Building the Kantorovich potential of four electrons on 9 sites of a square lattice

A finite lattice model has four electrons, at most one per site. The sites are A (1,0), B (2,0), C (3,0), D (0,1), E (1,1), F (2,1), G (3,1), H (2,2), J (3,2):

    A B C
  D E F G
      H J

The Coulomb pair energy 100/r is rounded to w = 100, 71, 50, 45, 35, 33, 32 at squared distances r² = 1, 2, 4, 5, 8, 9, 10. The mean occupations are ρ = A 0.6, B 0.4, C 0.3, D 0.8, E 0.6, F 0.4, G 0.3, H 0.4, J 0.2. A plan is a mixture of configurations (lists of occupied sites) with these means, and V is the least mean repulsion of any plan. No quantum state with these occupations has less.

The pair energies are
    B   C  D   E   F   G   H   J
A 100  50 71 100  71  45  45  35
B     100 45  71 100  71  50  45
C         32  45  71 100  45  50
D            100  50  33  45  32
E                100  50  71  45
F                    100 100  71
G                         71 100
H                            100

Given any potential u on the sites, call a configuration's repulsion minus its sum of u its net energy. If c is the lowest of the 126 net energies, averaging gives V ≥ c + Σ u_i ρ_i. Start from the Hartree potential Σ_{j≠i} w_ij ρ_j, rounded: u = A 239, B 259, C 209, D 185, E 274, F 288, G 230, H 220, J 205. The lowest is ACEJ, with c = 325 − 239 − 209 − 274 − 205 = −602, so V ≥ −602 + 935.3 = 333.3.

If every lowest configuration has at most k electrons in a set S, but ρ(S) > k, raising u on S by δ gains δ(ρ(S) − k), until a fuller configuration ties. Each step scans many sets for an S with a large gain. It lists the configurations that are lowest, then one that ties with them soonest and its present net energy. A site written twice counts double, and is raised by 2δ.
1. S = ADH has ρ = 1.8 but gets 1 from ACEJ. ADFJ has 2 there, at 330 − 239 − 185 − 288 − 205 = −587, so δ = 15. Now u = (254, 259, 209, 200, 274, 288, 230, 235, 205), c = −617, V ≥ 345.3.
2. S = DE has ρ = 1.4 but gets 1 from ACEJ, ADFJ. BDEJ has 2 there, at 338 − 259 − 200 − 274 − 205 = −600, so δ = 17. Now u = (254, 259, 209, 217, 291, 288, 230, 235, 205), c = −634, V ≥ 352.1.
3. S = CDG has ρ = 1.4 but gets 1 from ACEJ, ADFJ, BDEJ. ACDH has 2 there, at 288 − 254 − 209 − 217 − 235 = −627, so δ = 7. Now u = (254, 259, 216, 224, 291, 288, 237, 235, 205), c = −641, V ≥ 354.9.
4. S = ABDEFH has ρ = 3.2 but gets at most 3 from ACDH, ACEJ, ADFJ, BDEG, BDEJ. BDEH has 4 there, at 382 − 259 − 224 − 291 − 235 = −627, so δ = 14. Now u = (268, 273, 216, 238, 305, 302, 237, 249, 205), c = −683, V ≥ 357.7.
5. S = BCF has ρ = 1.1 but gets 1 from ACDH, ADFJ, BDEG, BDEH, BDEJ. ACDF has 2 there, at 345 − 268 − 216 − 238 − 302 = −679, so δ = 4. Now u = (268, 277, 220, 238, 305, 306, 237, 249, 205), c = −687, V ≥ 358.1.
6. S = ADEFGH has ρ = 3.1 but gets at most 3 from ACDF, ACDH, ADFJ, BDEG, BDEH, BDEJ. ADGH has 4 there, at 310 − 268 − 238 − 237 − 249 = −682, so δ = 5. Now u = (273, 277, 220, 243, 310, 311, 242, 254, 205), c = −702, V ≥ 358.6.
7. S = AE has ρ = 1.2 but gets 1 from ACDF, ACDH, ADFJ, ADGH, BDEG, BDEH. ACEH has 2 there, at 356 − 273 − 220 − 310 − 254 = −701, so δ = 1. Now u = (274, 277, 220, 243, 311, 311, 242, 254, 205), c = −703, V ≥ 358.8.
8. S = EFFGH has ρ = 2.1 but gets at most 2 from ACDF, ACDH, ACEH, ADFJ, ADGH, BDEG, BDEH. ADFG has 3 there, at 370 − 274 − 243 − 311 − 242 = −700, so δ = 3. Now u = (274, 277, 220, 243, 314, 317, 245, 257, 205), c = −709, V ≥ 359.1.

The lowest configurations can now be mixed into ρ, and such a plan attains the bound:
probability | configuration | repulsion | sum of u
0.2 | ACEH | 50 + 100 + 45 + 45 + 45 + 71 = 356 | 1065
0.2 | ADFJ | 71 + 71 + 35 + 50 + 32 + 71 = 330 | 1039
0.2 | BDEG | 45 + 71 + 71 + 100 + 33 + 50 = 370 | 1079
0.2 | BDEH | 45 + 71 + 50 + 100 + 45 + 71 = 382 | 1091
0.1 | ACDF | 50 + 71 + 71 + 32 + 71 + 50 = 345 | 1054
0.1 | ADFG | 71 + 71 + 45 + 50 + 33 + 100 = 370 | 1079
Hence V = 0.2·356 + 0.2·330 + 0.2·370 + 0.2·382 + 0.1·345 + 0.1·370 = 359.1, which is 108.46 below the mean field, Σ_{i<j} w_ij ρ_i ρ_j = 467.56. Relative to that 108.46, the gap was 24% initially, 6.5% after step 2, 1.3% after step 4, 0.46% after step 6 and 0.28% after step 7.

Since c doesn't depend on ρ, the same u is a tangent bound for every other density:
charge moved | tangent bound | exact | an optimal plan
0.1 from J to G | 359.1 + 0.1·40 = 363.1 | 363.1 | 0.2 ACEH + 0.2 ADFG + 0.2 BDEG + 0.2 BDEH + 0.1 ACDF + 0.1 ADFJ
0.2 from D to G | 359.1 + 0.2·2 = 359.5 | 359.5 | 0.2 ACEH + 0.2 ADFJ + 0.2 BDEG + 0.2 BEGH + 0.1 ACDF + 0.1 ADFG
0.4 from A to F | 359.1 + 0.4·43 = 376.3 | 383.5 | 0.3 CDEF + 0.2 ADFJ + 0.2 BDFH + 0.2 BEGH + 0.1 DEFG
0.4 from F to G | 359.1 − 0.4·72 = 330.3 | 334.8 | 0.4 BDEG + 0.3 ADGH + 0.2 ACEJ + 0.1 ACDH